The ground-state spin of Cr₆Ni₆ as a tube of 4 stacked triangles

Sites 1, 2, 3, 10, 11, 12 are Cr³⁺ (s = 3/2); sites 4…9 are Ni²⁺ (s = 1). H = Σ J Sᵢ·Sⱼ over 21 bonds (model values, cm⁻¹):
J = 12 on 1–2, 1–3, 1–4, 2–3, 2–5, 3–6, 4–5, 4–6, 5–6, 7–8, 7–9, 7–10, 8–9, 8–11, 9–12, 10–11, 10–12, 11–12
J = 8 on 4–7, 5–8, 6–9
Without diagonalizing, which total spin from 0 to 15 has the least energy E(S)? M is the total Sᶻ.

Bounds are rounded outwards (lower ones down, upper ones up) unless marked “about”. Differences and the percentage come from the printed bounds.

Lieb–Mattis fails on the loop 1–2–3–1, with its 3 antiferromagnetic bonds. A best collinear state turns 2, 3, 4, 8, 9, 10 down and frustrates 2–3, 5–6, 8–9, 11–12, for an energy −366 + 2×78 = −210 and |M| = 0. A matrix-product state certifies E(0) ≤ −325.39. Any sector with a lower bound above that is out.

Split H − 38M into solvable pieces, whose minima add up to a lower bound. S(A) sums the spins on the sites A, and a ⊗ b → c gives the sizes of two spins and of their sum. M′ is a piece's own M:
  12 S₁·S₄ − 18M′ is least at 3/2 ⊗ 1 → 1/2: 12×(−2.5) − 18×(1/2) = −39; likewise S₂·S₅, S₃·S₆, S₇·S₁₀, S₈·S₁₁ and S₉·S₁₂
  8 S₄·S₇ − 8M′ is least at 1 ⊗ 1 → 0: 8×(−2) − 8×0 = −16; likewise S₅·S₈ and S₆·S₉
  6 S(1,2,3)² − 20M′ is least at spin 3/2: 6×3.75 − 20×(3/2) = −7.5; likewise S(10,11,12)²
  6 S(4,5,6)² − 12M′ is least at spin 0: 6×0 − 12×0 = 0; likewise S(7,8,9)²
The pieces' fields total 20 + 18 = 38 on 1, 2, 3, 10, 11, 12; 18 + 12 + 8 = 38 on 4…9. Subtract the squares' s(s+1) terms, 207. The sum is −6×39 − 3×16 − 2×7.5 − 207 = −504, so at M = S, E(S) ≥ −504 + 38S. That reaches −325.39 at S ≈ 4.70, and excludes S ≥ 5.

A moment bound minimizes ⟨H⟩ requiring only ⟨O†O⟩ ≥ 0 for spin polynomials O of a given degree (at degree 3, scalars and vectors on connected sites), and that S² acts as S(S+1) in the moments used. Optimality adds two facts about a sector's lowest state: ⟨[H, Sᵢ·Sⱼ×Sₖ]⟩ = 0, and ⟨[O, [H, O]]⟩ ≥ 0 for O = Σ c Sᵢ·Sⱼ. Certified bounds on E(S) (costs are for S = 0), with a dash where one wasn't run:
S | multiplets | degree 1 (10 moments, <0.1 s) ≥ | degree 2 (232, 0.2 s) ≥ | + optimality (232, 0.3 s) ≥ | + degree 3 (1242, 2 s) ≥ | trial ≤
0 | 13,825 | −452.19 | −336.94 | −335.74 | −328.85 | −325.39
1 | 38,367 | −446.73 | −331.09 | −329.78 | −323.36 | −319.36
2 | 54,680 | −435.82 | −319.08 | – | – | –
3 | 60,418 | −419.45 | −301.06 | – | – | –
4 | 56,451 | −397.63 | −277.15 | – | – | –
The spins not listed are already excluded.

Degree 1 removes none; degree 2 removes S = 2, 3 and 4; optimality removes none; degree 3 removes S = 1. E(0) is enclosed to 3.46 cm⁻¹ (1.1% of 325.39). So the ground state has S = 0, as the collinear state suggests. The lowest level of another spin lies between −323.36 + 325.39 = 2.03 and −319.36 + 328.85 = 9.49 cm⁻¹ higher. In H − hM, no higher spin crosses before h = 2.03 cm⁻¹, about 2.2 T at g = 2 (0.9337 cm⁻¹ per tesla).

Uncertified, symmetrized ⟨Sᵢ·Sⱼ⟩ at S = 0 in the last relaxation (trial state in brackets), for one bond of each symmetry class: −1.56 (−1.55) on 1–2, −2.07 (−2.01) on 1–4, −0.64 (−0.63) on 4–5, −0.89 (−0.99) on 4–7.